Proving the ground-state spin of an eight-site piece of the triangular lattice as a site energy varies

The sites, with one orbital each, lie on a triangular grid:

 1   2   3   4
   5       6
 7   8

The 10 nearest-neighbour bonds are 1–2–3–4, 7–8, 1–5, 2–5, 3–6, 4–6, 5–7 and 5–8. The Hamiltonian is H = −t Σ hᵢⱼ + U Σ nᵢ↑nᵢ↓, where hᵢⱼ = Σσ (c†ᵢσ cⱼσ + h.c.) hops along a bond. Here t = 1 and U = 4, so energies are in units of t.

Let H(λ) be this Hamiltonian with the energy of site 1 raised by λ. E(S) is the finite model's lowest energy with 10 electrons and total spin S. Which spin is lowest at each point of 1 ≤ λ ≤ 4?

Lower bounds are rounded down, intervals where the spin is proved are rounded inwards, and those that contain a crossing outwards. Percentages come from the printed intervals.

Values on a grid prove nothing in between, but each E is a minimum of functions linear in λ, and so is concave. It therefore lies above the chord through any two lower bounds, between their points, and below the straight line ⟨H(λ)⟩ of any one trial state, whose slope is that state's occupation of the shifted sites. The lower bounds below come from verified Cholesky factorizations (the numbers of multiplets are 1176 for S = 0 and 1512 for S = 1; 12 s in all), and the lines from the lowest state at each point, rounded upwards.

λ | E(0) ≥ | line above E(0) | E(1) ≥ | line above E(1) | other spins ≥
1 | 2.9193 | 1.8662 + 1.0532λ | 2.8928 | 1.8215 + 1.0715λ | 3.2000
1.5 | 3.4281 | 1.9549 + 0.9823λ | 3.4122 | 1.9039 + 1.0056λ | 3.7336
2 | 3.9007 | 2.0878 + 0.9065λ | 3.8971 | 2.0327 + 0.9323λ | 4.2415
2.2 | 4.0787 | 2.1576 + 0.8733λ | 4.0803 | 2.1028 + 0.899λ | 4.4328
2.5 | 4.3327 | 2.2841 + 0.8196λ | 4.3418 | 2.2329 + 0.8437λ | 4.7003
3 | 4.7179 | 2.5599 + 0.7194λ | 4.7378 | 2.5241 + 0.738λ | 5.0854
3.5 | 5.0506 | 2.9133 + 0.6108λ | 5.0780 | 2.9 + 0.6224λ | 5.4026
4 | 5.3289 | 3.3159 + 0.5033λ | 5.3606 | 3.3236 + 0.5093λ | 5.6629

The lines above E(0) from λ = 3.5 and 4 meet at λ ≈ 3.7451, at a height of 5.2008. The nearest rival chord, under E(1), is at 5.2165 there and clears both ends too, so S = 0 on that whole interval. Between λ = 2 and 2.2, the chord under E(0) minus the line 2.0327 + 0.9323λ above E(1) goes from 0.0034 to −0.00506, which gives S = 1 from 2 up to 2.08. Between λ = 2.2 and 2, the chord under E(1) minus the line 2.1576 + 0.8733λ above E(0) goes from 0.00144 to −0.0071, which gives S = 0 from 2.2 down to 2.17. The points were chosen one at a time, each near the middle of a long stretch that was still open. Using every interval's chords and the lines from its two ends, they decide this much:

point added | proved | share of the range left open
1 and 4 | S = 1 on (1, 1.09); S = 0 on (3.91, 4) | 94%
2 | S = 1 on (1, 1.29) and (1.94, 2.01); S = 0 on (3.87, 4) | 84%
3 | S = 1 on (1, 1.29) and (1.94, 2.02); S = 0 on (2.84, 3.2) and (3.74, 4) | 67%
2.5 | S = 1 on (1, 1.29) and (1.94, 2.04); S = 0 on (2.38, 3.2) and (3.74, 4) | 51%
1.5 | S = 1 on (1, 2.04); S = 0 on (2.38, 3.2) and (3.74, 4) | 29%
3.5 | S = 1 on (1, 2.04); S = 0 on (2.38, 4) | 11%
2.2 | S = 1 on (1, 2.08); S = 0 on (2.17, 4) | 3.0%

The triplet and the singlet cross somewhere in 2.08 ≤ λ ≤ 2.17. At λ = 2.2 their lines' slopes are 0.899 and 0.8733, so raising λ favours the singlet.